A massless particle in a sum of two powers in one dimension: local-energy bounds for a nonlocal operator

In the continuum in one dimension (ħ = c = 1), H = |p| + V(r), where |p| = √(−∇²), r = |x| and V = r^(5/2) + 15r. Bound the lowest level E for even parity and odd parity. Gaps are relative to the kinetic energy.

Bounds are rounded outwards (lower ones down, upper ones up). Gaps come from the printed numbers.

Dividing out x turns the odd sector into the radial problem in D = 3 dimensions, and the even one has D = 1. The kernel of |p| is negative off the diagonal, so Barta's inequality survives: E ≥ inf L, with L = V + (|p|ψ)/ψ, for any positive ψ. Take ψ = z^h Q(z), with z = a²/(a² + r²), h = (D + 1)/2 and a polynomial Q. Since z^h is the Poisson kernel, |p| acts on it by a derivative in a, and further derivatives give |p|z^(h+j) = z^h Tⱼ(z)/a, with T₀ = 2hz − 1 and Tⱼ₊₁ = Tⱼ + [Tⱼ/2 − (1 − z)(hTⱼ + zTⱼ′)]/(h + j). For each number of terms, a is chosen anew and linear programs choose Q, which is rounded to integers, and interval arithmetic proves each infimum. The tables show L at a few radii, the Ritz upper bound from the same functions, and the gap between the two bounds.

For even parity, D = 1, and the recursion starts with T₀ = −1 + 2z, T₁ = −1/2 − 2z + 4z², T₂ = −3/8 − 3z/4 − 3z² + 6z³ and T₃ = −5/16 − z/2 − z² − 4z³ + 8z⁴.
- a = 0.25 and Q = 1 give L = V + (−4 + 8z) ≥ 3.77, tightest at r ≈ 0.26. This ψ has ⟨|p|⟩ = 2 and ⟨V⟩ ≈ 2.4536.
- a = 0.25 and Q = 16 − z give L = V + (−62 + 136z − 16z²)/Q ≥ 3.86, tightest at r = 0.
- a = 0.2 and Q = 36 − 27z + 11z² give L = V + (−1065 + 4710z − 5640z² + 2640z³)/(8Q) ≥ 4.03, tightest at r ≈ 0 and 0.15.
- a = 0.3 and Q = 1 + 22z − 28z² + 13z³ give L = V + (−445 − 2200z + 12720z² − 17600z³ + 8320z⁴)/(24Q) ≥ 4.14, tightest at r ≈ 0 and 0.16.
- a = 0.25 and Q = 4 + 588z − 1662z² + 2372z³ − 1731z⁴ + 514z⁵ give L ≥ 4.234, tightest at r ≈ 0, 0.095, 0.22 and 0.50.
terms | L(0.02) | L(0.06) | L(0.12) | L(0.25) | L(0.6) | lower | upper | gap | lower bound's time
1 | 4.25 | 4.47 | 4.31 | 3.78 | 6.46 | 3.77 | 4.454 | 32% | 10 ms
2 | 4.12 | 4.37 | 4.30 | 3.91 | 6.61 | 3.86 | 4.414 | 26% | 0.2 s
3 | 4.24 | 4.24 | 4.06 | 4.11 | 6.86 | 4.03 | 4.385 | 16% | 0.2 s
4 | 4.37 | 4.45 | 4.20 | 4.26 | 4.49 | 4.14 | 4.298 | 7.3% | 0.3 s
6 | 4.415 | 4.315 | 4.253 | 4.249 | 4.296 | 4.234 | 4.2968 | 2.9% | 0.4 s
With up to eight terms Ritz reaches 4.2968, which leaves a gap of 2.9% of the kinetic energy, itself about 2.16.

For odd parity, D = 3, and the recursion starts with T₀ = −1 + 4z, T₁ = −1/4 − 2z + 6z², T₂ = −1/8 − z/2 − 3z² + 8z³ and T₃ = −5/64 − z/4 − 3z²/4 − 4z³ + 10z⁴.
- a = 0.3 and Q = 1 give L = V + (−10 + 40z)/3 ≥ 7.5, tightest at r ≈ 0.40. This ψ has ⟨|p|⟩ = 5 and ⟨V⟩ ≈ 3.8807.
- a = 0.4 and Q = 3 + 2z give L = V + (−35 + 80z + 120z²)/(4Q) ≥ 8.25, tightest at r ≈ 0 and 0.37.
- a = 0.25 and Q = 11 − 16z + 8z² give L = V + (−32 + 288z − 480z² + 256z³)/Q ≥ 8.43, tightest at r ≈ 0.16 and 0.38.
- a = 0.4 and Q = 1 + 9289z − 12076z² + 5645z³ give L = V + (−401525 − 4463120z + 28073040z² − 38140160z³ + 18064000z⁴)/(128Q) ≥ 8.55, tightest at r ≈ 0 and 0.28.
- a = 0.3 and Q = 5 + 678z − 2198z² + 3185z³ − 2264z⁴ + 642z⁵ give L ≥ 8.662, tightest at r ≈ 0.24 and 0.48.
terms | L(0.05) | L(0.15) | L(0.3) | L(0.6) | L(1.5) | lower | upper | gap | lower bound's time
1 | 10.39 | 9.59 | 7.88 | 8.61 | 22.44 | 7.5 | 8.881 | 31% | 10 ms
2 | 8.81 | 8.96 | 8.37 | 9.35 | 22.93 | 8.25 | 8.785 | 12% | 0.2 s
3 | 10.29 | 8.44 | 8.53 | 9.38 | 22.93 | 8.43 | 8.792 | 8.2% | 0.2 s
4 | 9.01 | 8.80 | 8.56 | 9.00 | 17.18 | 8.55 | 8.712 | 3.7% | 0.3 s
6 | 8.866 | 8.703 | 8.688 | 8.798 | 17.139 | 8.662 | 8.7111 | 1.1% | 0.5 s
With up to eight terms Ritz reaches 8.7109, which leaves a gap of 1.1% of the kinetic energy, itself about 4.40.

The step from even parity to odd parity is between 4.36 and 4.48.